A trapped particle with a non-parabolic dispersion

(a) A particle in two dimensions has the energy K + 4r², with ħ = 1 and K = p² − 40/(1 + p²)², where p is the size of its momentum. Enclose its lowest level, written 4E₀.
(b) Enclose its lowest level with angular momentum ℓ = 2, written 4E₀. The rest is as in (a).

Bounds are rounded outwards (lower ones down, upper ones up). Gaps and percentages come from the rounded numbers as printed.

(a) In momentum space the trap acts as the kinetic energy and K as the potential. Renaming p as r and dividing by 4 gives H = −∇² + V. Here V = r²/4 − 10/(1 + r²)². The ground state has no node, so work among radial states. Here ∇²ψ = ψ″ + ψ′/r, with weight r. Put y = 1/(1 + r²) ∈ (0, 1], so that y′ = −2ry², r² = 1/y − 1 and V = 1/(4y) − 1/4 − 10y².

For real W(r), integrating ‖ψ′ + Wψ‖² by parts gives H = A†A + U, with A = d/dr + W and U = V + div W − W², where div W = W′ + W/r. As A†A ≥ 0, E₀ ≥ inf U, and a number lies under U if the difference can be written with no negative term.

With W = ary, U = 1/(4y) − 1/4 − a²y + (a² + 2a − 10)y², and inf U is largest near a = 3.28. For W = 10ry/3,
  div W = 20y²/3 and W² = 100y/9 − 100y²/9
  U = 1/(4y) − 1/4 − 100y/9 + 70y²/9
  y(U + 47/12) = 1/4 + 11y/3 − 100y²/9 + 70y³/9 = (y − 3/4)²(31/72 + 70y/9) + (1/8)(y − 1/4)² ≥ 0
so E₀ ≥ −47/12 > −3.917.

With W = r(a + by), U = (1/4 − a²)/y + a² − 2ab + 2a − 1/4 + (2ab − b²)y + (b² + 2b − 10)y², and inf U is largest near a = 0.500 and b = 2.76. For W = r(1/2 + 11y/4),
  div W = 1 + 11y²/2 and W² = 1/(4y) + 5/2 + 77y/16 − 121y²/16
  U = −7/4 − 77y/16 + 49y²/16
  U + 233/64 = 121/64 − 77y/16 + 49y²/16 = (49/16)(y − 11/14)² ≥ 0
so E₀ ≥ −233/64 > −3.641.

Upper bound. The mean energy of any trial state is at least E₀. The state ψ = y^a has ⟨yⁿ⁺¹⟩/⟨yⁿ⟩ = (2a + n − 1)/(2a + n), and kinetic energy 2a(2a − 1)/(2a + 1). So ⟨H⟩ = 2a(2a − 1)/(2a + 1) + (2a − 1)/(8(a − 1)) − 1/4 − 10(2a − 1)/(2a + 1), which has a minimum near a = 1.93, and a = 2 gives E₀ ≤ 12/5 + 3/8 − 1/4 − 6 = −139/40 = −3.475.

A more flexible state does better. Take ψ = (1 − y/2)φ with φ = y^(7/3), so that ψ′/φ = r(10y²/3 − 14y/3). Averaging over the normalized φ², ⟨yⁿ⁺¹⟩/⟨yⁿ⟩ = (3n + 11)/(3n + 14), so ⟨1/y⟩ = 11/8, ⟨y⟩ = 11/14, ⟨y²⟩ = 11/17, ⟨y³⟩ = 11/20 and ⟨y⁴⟩ = 11/23. Then
  norm = ⟨1 − y + y²/4⟩ = 1 − 11/14 + 11/68 = 179/476
  kinetic = ⟨196y/9 − 476y²/9 + 380y³/9 − 100y⁴/9⟩ = 154/9 − 308/9 + 209/9 − 1100/207 = 55/69
  potential = ⟨1/(4y) − 1/2 + 5y/16 − 161y²/16 + 10y³ − 5y⁴/2⟩ = 11/32 − 1/2 + 55/224 − 1771/272 + 11/2 − 55/46 = −92725/43792
and E₀ ≤ (55/69 − 92725/43792)/(179/476) < −3.510.

So −3.641 ≤ E₀ ≤ −3.510, a gap of 2.0% of the zero-point energy (6.48). Numerically (uncertified) E₀ ≈ −3.5226. On the same scale the lower bounds −3.917 and −3.641 miss it by 6.1% and 1.8%, and the upper bounds −3.475 and −3.510 by 0.73% and 0.19%.

(b) Here V = r²/4 − 10/(1 + r²)². Writing ψ = r²e^(2iθ)f(r) makes f a radial function in 6 dimensions, with ∇²f = f″ + 5f′/r and weight r⁵.

For real W(r), integrating ‖f′ + Wf‖² by parts gives H = A†A + U, with A = d/dr + W and U = V + div W − W², where div W = W′ + 5W/r.

With W = ary, U = 1/(4y) − 1/4 + (4a − a²)y + (a² + 2a − 10)y², and inf U is largest near a = 2.86. For W = 3ry,
  div W = 12y + 6y² and W² = 9y − 9y²
  U = 1/(4y) − 1/4 + 3y + 5y²
  y(U − 7/4) = 1/4 − 2y + 3y² + 5y³ = (y − 1/5)²(4 + 5y) + (y − 3/10)² ≥ 0
so E₀ ≥ 7/4 = 1.75.

With W = r(a + by), U = (1/4 − a²)/y + a² − 2ab + 6a − 1/4 + (2ab − b² + 4b)y + (b² + 2b − 10)y², and inf U is largest near a = 0.370 and b = 1.68. For W = r(3/8 + 27y/16),
  div W = 9/4 + 27y/4 + 27y²/8 and W² = 9/(64y) + 9/8 + 405y/256 − 729y²/256
  U = 7/(64y) + 7/8 + 1323y/256 − 967y²/256
  y(U − 57/25) = 7/64 − 281y/200 + 1323y²/256 − 967y³/256 = (y − 1/6)²(1501/384 − 967y/256) + 11/13824 + 221y/76800 ≥ 0
so E₀ ≥ 57/25 = 2.28.

Upper bound. The state f = y^a has ⟨yⁿ⁺¹⟩/⟨yⁿ⟩ = (2a + n − 3)/(2a + n), and kinetic energy 6a(2a − 3)/(2a + 1). So ⟨H⟩ = 6a(2a − 3)/(2a + 1) + (2a − 1)/(8(a − 2)) − 1/4 − 10(a − 1)(2a − 3)/(a(2a + 1)), which has a minimum near a = 2.34, and a = 5/2 gives E₀ ≤ 5 + 1 − 1/4 − 2 = 15/4 = 3.75.

A more flexible state does better. Take f = (1 − y)φ with φ = y^(5/2), so that f′/φ = r(7y² − 5y). Averaging over the normalized φ², ⟨yⁿ⁺¹⟩/⟨yⁿ⟩ = (n + 2)/(n + 5), so ⟨1/y⟩ = 4, ⟨y⟩ = 2/5, ⟨y²⟩ = 1/5, ⟨y³⟩ = 4/35 and ⟨y⁴⟩ = 1/14. Then
  norm = ⟨1 − 2y + y²⟩ = 1 − 4/5 + 1/5 = 2/5
  kinetic = ⟨25y − 95y² + 119y³ − 49y⁴⟩ = 10 − 19 + 68/5 − 7/2 = 11/10
  potential = ⟨1/(4y) − 3/4 + 3y/4 − 41y²/4 + 20y³ − 10y⁴⟩ = 1 − 3/4 + 3/10 − 41/20 + 16/7 − 5/7 = 1/14
and E₀ ≤ (11/10 + 1/14)/(2/5) = 41/14 < 2.93.

So 2.28 ≤ E₀ ≤ 2.93, a gap of 5.2% of the height above the bottom of the well (12.4). Numerically (uncertified) E₀ ≈ 2.438. On the same scale the lower bounds 1.75 and 2.28 miss it by 5.5% and 1.3%, and the upper bounds 3.75 and 2.93 by 11% and 4.0%.